Ising sawtooth chain, with J₁, J₂, J₃ and h

Each cell of an infinite sawtooth chain has spins a and b, each ±1. A prime marks a spin of the previous cell. The energy is the sum over cells of w = J₁aa′ + J₂(ab + ab′) + J₃bb′ − h(a + b). Bound the least energy per cell, E₀, over all sequences, for (J₁, J₂, J₃, h) = (3, 1, 1, 1), (4, −1, 2, 4) and (2, 1, 1, 2).

Write a cell (a, b) as U = ++, X = +−, Y = −+ or D = −−. A sequence is a walk v → v′ on 4 states, the last cell, and w(x) is the cost of appending x. For any function u, u(v′) − u(v) telescopes, so E₀ ≥ min [w + u(v′) − u(v)] over all steps. Any cycle's mean cost is an upper bound, and the best u reaches the minimum mean cycle.

For (3, 1, 1, 1), no step is cheaper than appending U to D, so E₀ ≥ −3 − 1 − 2 = −6. Let fₖ(v) = min [w + fₖ₋₁(v′)], with f₀ = 0, be the least cost of k steps from v.

v | w(U) | w(X) | w(Y) | w(D) | f₁ | f₂ | f₃ | f₄
U | 4 | 2 | −4 | −2 | −4 | −8 | −12 | −16
X | 0 | 2 | −4 | 2 | −4 | −8 | −12 | −16
Y | −2 | −4 | 2 | 4 | −4 | −8 | −12 | −16
D | −6 | −4 | 2 | 8 | −6 | −10 | −14 | −18

Cutting the walk into free pieces of k steps gives E₀ ≥ min fₖ/k = −6, −5, −14/3, −9/2. Karp's algorithm finds the cycle (UD), which gives E₀ ≤ −4, leaving gaps of 17%, 8.3%, 5.6%, 4.2%. Gaps are relative to the full range of the energy per cell, from the minimum to the maximum mean cycle, 12. Take u = min [fₖ + 4k] over k = 0 to 4. Then no excess Δ = w + u(v′) − u(v) + 4 is negative:

v | u | Δ(U) | Δ(X) | Δ(Y) | Δ(D)
U | 0 | 8 | 6 | 0 | 0
X | 0 | 4 | 6 | 0 | 4
Y | 0 | 2 | 0 | 6 | 6
D | −2 | 0 | 2 | 8 | 12

Δ vanishes along D → U → D, which repeats (UD), so E₀ = −J₁ − J₃ = −4. The only other such cycle, (XY), shares no state with it, so there is no residual entropy. Now vary h ≥ 0 alone. As E₀ is concave, certificates at the crossings and limits (not shown) prove the whole table.

a ground state | E₀ | range
(UD) | −4 | 0 ≤ h ≤ 2
(UY) | −2 − h | 2 ≤ h ≤ 8
(U) | 6 − 2h | h ≥ 8

For (4, −1, 2, 4), no step is cheaper than appending U to D, so E₀ ≥ −4 − 2 − 8 = −14.

v | w(U) | w(X) | w(Y) | w(D) | f₁ | f₂ | f₃ | f₄
U | −4 | 2 | 0 | 2 | −4 | −12 | −16 | −24
X | −6 | 8 | −6 | 4 | −6 | −18 | −22 | −30
Y | −12 | −6 | 8 | 10 | −12 | −16 | −24 | −28
D | −14 | 0 | 2 | 12 | −14 | −18 | −26 | −30

So E₀ ≥ min fₖ/k = −14, −9, −26/3, −15/2. Karp's algorithm finds the cycle (UY), which gives E₀ ≤ −6, leaving gaps of 44%, 17%, 15%, 8.3%. Gaps are relative to the full range, 18. Take u = min [fₖ + 6k] over k = 0 to 4. Then no excess Δ = w + u(v′) − u(v) + 6 is negative:

v | u | Δ(U) | Δ(X) | Δ(Y) | Δ(D)
U | 0 | 2 | 2 | 0 | 0
X | −6 | 6 | 14 | 0 | 8
Y | −6 | 0 | 0 | 14 | 14
D | −8 | 0 | 8 | 10 | 18

Δ vanishes along Y → U → Y, which repeats (UY), so E₀ = J₃ − J₁ − h = −6. Other cycles, such as (UD) and (XY), have no excess either. In all, 6 steps on 4 states lie on such cycles. The largest eigenvalue of their adjacency matrix is the root 1.6180 of x² − x − 1, whose logarithm, 0.481, is the residual entropy per cell. Now vary h ≥ 0 alone.

a ground state | E₀ | range
(UD) | −6 | 0 ≤ h ≤ 4
(UY) | −2 − h | 4 ≤ h ≤ 6
(U) | 4 − 2h | h ≥ 6

For (2, 1, 1, 2), no step is cheaper than appending U to D, so E₀ ≥ −2 − 1 − 4 = −7.

v | w(U) | w(X) | w(Y) | w(D) | f₁ | f₂ | f₃ | f₄
U | 1 | 1 | −3 | 1 | −3 | −6 | −9 | −12
X | −3 | 1 | −3 | 5 | −3 | −6 | −9 | −12
Y | −3 | −3 | 1 | 5 | −3 | −6 | −9 | −12
D | −7 | −3 | 1 | 9 | −7 | −10 | −13 | −16

So E₀ ≥ min fₖ/k = −7, −5, −13/3, −4. Karp's algorithm finds the cycle (UY), which gives E₀ ≤ −3, leaving gaps of 33%, 17%, 11%, 8.3%. Gaps are relative to the full range, 12. Take u = min [fₖ + 3k] over k = 0 to 4. Then no excess Δ = w + u(v′) − u(v) + 3 is negative:

v | u | Δ(U) | Δ(X) | Δ(Y) | Δ(D)
U | 0 | 4 | 4 | 0 | 0
X | 0 | 0 | 4 | 0 | 4
Y | 0 | 0 | 0 | 4 | 4
D | −4 | 0 | 4 | 8 | 12

Δ vanishes along Y → U → Y, which repeats (UY), so E₀ = J₃ − J₁ − h = −3. Other cycles, such as (UD), (XY) and (UYX), have no excess either. In all, 7 steps on 4 states lie on such cycles. The largest eigenvalue of their adjacency matrix is the root 1.8019 of x³ − x² − 2x + 1, whose logarithm, 0.589, is the residual entropy per cell. Now vary h ≥ 0 alone.

a ground state | E₀ | range
(UD) | −3 | 0 ≤ h ≤ 2
(UY) | −1 − h | 2 ≤ h ≤ 6
(U) | 5 − 2h | h ≥ 6